Two qubits, and one mode with anisotropic coupling

With Pauli matrices X, Y, Z and an untruncated oscillator a, in units of a's quantum,
H = Z₁ + Z₂ + a†a + [(0.6(X₁ + X₂) + 0.3i(Y₁ + Y₂))a† + h.c.].
Bound the ground energy E from below, by sums of squares and by constraints on the ground state's moments.

Bounds are rounded outwards (lower ones down, upper ones up). Gaps and percentages come from the printed numbers, unless stated otherwise.

H is real and commutes with Z₁Z₂(−1)^(a†a) and the relabelling (2 → 1, 1 → 2). A Ritz state with up to 10 quanta gives E ≤ −2.59365785, which is S ≈ 0.594 below the uncoupled level at −2.000. Dropping the square A†A with A = 0.6(X₁ + X₂) + 0.3i(Y₁ + Y₂) + a leaves −0.9 + 1.36(Z₁ + Z₂) − 0.72X₁X₂ − 0.18Y₁Y₂, so E ≥ −3.6731, a gap of 1.8 S.

Any other squares A†A may be dropped too, if what remains acts on the qubits alone. Letting A combine a, a† and qubit operators of the same symmetry gives −2.6742, closing 93% of that gap. Further terms in A, the best pair first, with the runners-up in brackets:
X₁X₂a and X₁X₂a†: −2.6147, 98% closed (in their place, the pair with Z₁Z₂a would reach about −2.6260 and that with Y₁Y₂a −2.6395).

Pruned and rounded, such a certificate is H = R + Σ Qᵢⱼvᵢ†vⱼ, with Q positive semidefinite and given by its lower triangle:
v = (X₁ + X₂, i(Y₁ + Y₂), i(Y₁Z₂ + Z₁Y₂), a, a†, X₁X₂a, X₁X₂a†),
Q = [0.39; −0.334, 0.355; −0.071, 0.073, 0.016; 0.181, −0.074, −0.019, 0.246; 0.33, −0.374, −0.077, 0.063, 0.41; 0.236, −0.131, −0.03, 0.139, 0.083, 0.28; −0.147, 0.131, 0.028, −0.083, −0.139, −0.063, 0.064].
Expanding reproduces H's terms with oscillators, here up to adjoints and relabelling:
X₁a: 0.181 + 0.33 + 0.236 − 0.147 = 0.6
iY₁a: 0.074 − 0.374 = −0.3
a†a: 0.246 + 0.41 + 0.28 + 0.064 = 1
X₁Z₂a: 0.131 − 0.131 = 0
iY₁Z₂a: 0.019 − 0.077 + 0.03 + 0.028 = 0
a²: 0.063 − 0.063 = 0
X₁X₂a²: −0.083 + 0.083 = 0
X₁X₂a†a: 2·0.139 − 2·0.139 = 0
What remains is R = −1.996 + 0.186(Z₁ + Z₂) − 0.534X₁X₂ − 0.426Y₁Y₂ − 0.284Z₁Z₂, whose lowest eigenvalue gives E ≥ −2.672. This short version closes 93% of the first gap.

Allowing every A that is linear in the oscillator is the same as minimizing ⟨H⟩ over moments of degree 2 with all ⟨A†A⟩ ≥ 0, and gives −2.59460. An eigenstate also has ⟨[H, O]⟩ = 0, which that optimum violates. Of the most violated cases, these four gain most, with shares from unrounded bounds:
[H, X₁a] = −0.6 + 0.3Z₁ − 0.6X₁X₂ − 0.3iX₁Y₂ − X₁a + 2iY₁a − 0.6(Z₁a² − Z₁a†a) has the mean 0.0073. Imposed alone, it closes 4.1% of what is left.
[H, iY₁Z₂a] = 0.3Z₂ − 0.3iY₁X₂ + 0.6(Y₁Y₂ − Z₁Z₂) + 2X₁Z₂a − iY₁Z₂a + 0.6i(Y₁X₂a² − Y₁X₂a†a) + 1.2(Y₁Y₂a² + Y₁Y₂a†a − Z₁Z₂a² − Z₁Z₂a†a) has the mean 0.0073. Imposed alone, it closes under 1% of what is left.
[H, X₁Z₂a] = −0.6Z₂ − 0.3(X₁X₂ − Z₁Z₂) − 0.6iX₁Y₂ − X₁Z₂a + 2iY₁Z₂a + 0.6(X₁X₂a² − X₁X₂a†a − Z₁Z₂a² + Z₁Z₂a†a) − 1.2i(X₁Y₂a² + X₁Y₂a†a) has the mean 0.0030. Imposed alone, it closes under 1% of what is left.
[H, iY₁a] = 0.3 − 0.6Z₁ − 0.6iY₁X₂ + 0.3Y₁Y₂ + 2X₁a − iY₁a − 1.2(Z₁a² + Z₁a†a) has the mean 0.0030. Imposed alone, it closes under 1% of what is left.
A ground state has ⟨O†[H, O]⟩ ≥ 0 as well, since O cannot lower its energy. One case limits the fourth moment:
O = a²: ⟨1.2(X₁a†²a + X₂a†²a) + 0.6i(Y₁a†²a + Y₂a†²a) + 2a†²a²⟩ ≤ 0.

In the table O runs over the products whose commutator fits the degree, and ⟨Oᵢ†[H, Oⱼ]⟩ is a positive matrix.
constraints | moments | lower bound | gap/S | time
degree 2: squares | 19 | −2.59460 | 0.0016 | 10 ms
and [H, O] | 19 | −2.59410 | 7.4e-4 | 10 ms
and O†[H, O] | 19 | −2.59410 | 7.4e-4 | 40 ms
degree 4: squares alone | 44 | −2.59460 | 0.0016 | 30 ms
and O†[H, O] for O = a² | 44 | −2.59382 | 2.7e-4 | 30 ms
and [H, O] | 44 | −2.593726 | 1.1e-4 | 30 ms
and O†[H, O] | 44 | −2.59365870* | 1.4e-6 | 90 ms
*Proved, but the solver was too inaccurate to tell whether these constraints give more.
Squares of degree 4 alone gain nothing, as their quartic terms cannot cancel. The solver's residuals are bounded with the ground state's ‖aᵏψ‖ ≤ 1.8ᵏ, which follows from taking those powers for O. Maximizing ⟨H⟩ under the last row's constraints gives E ≤ −2.5936571 with no trial state.

With ⟨H⟩ held below the Ritz bound, the sixth row encloses these moments of the equal mixture of ground states:
moment | first row's optimum (uncertified) | proved
⟨Z₁⟩ | −0.783 | [−0.7846, −0.7842]
⟨X₁a⟩ | −0.451 | [−0.4483, −0.4474]
⟨iY₁a⟩ | 0.224 | [0.2239, 0.2243]
⟨a²⟩ | 0.407 | [0.402, 0.404]
⟨a†a⟩ | 0.323 | [0.318, 0.320]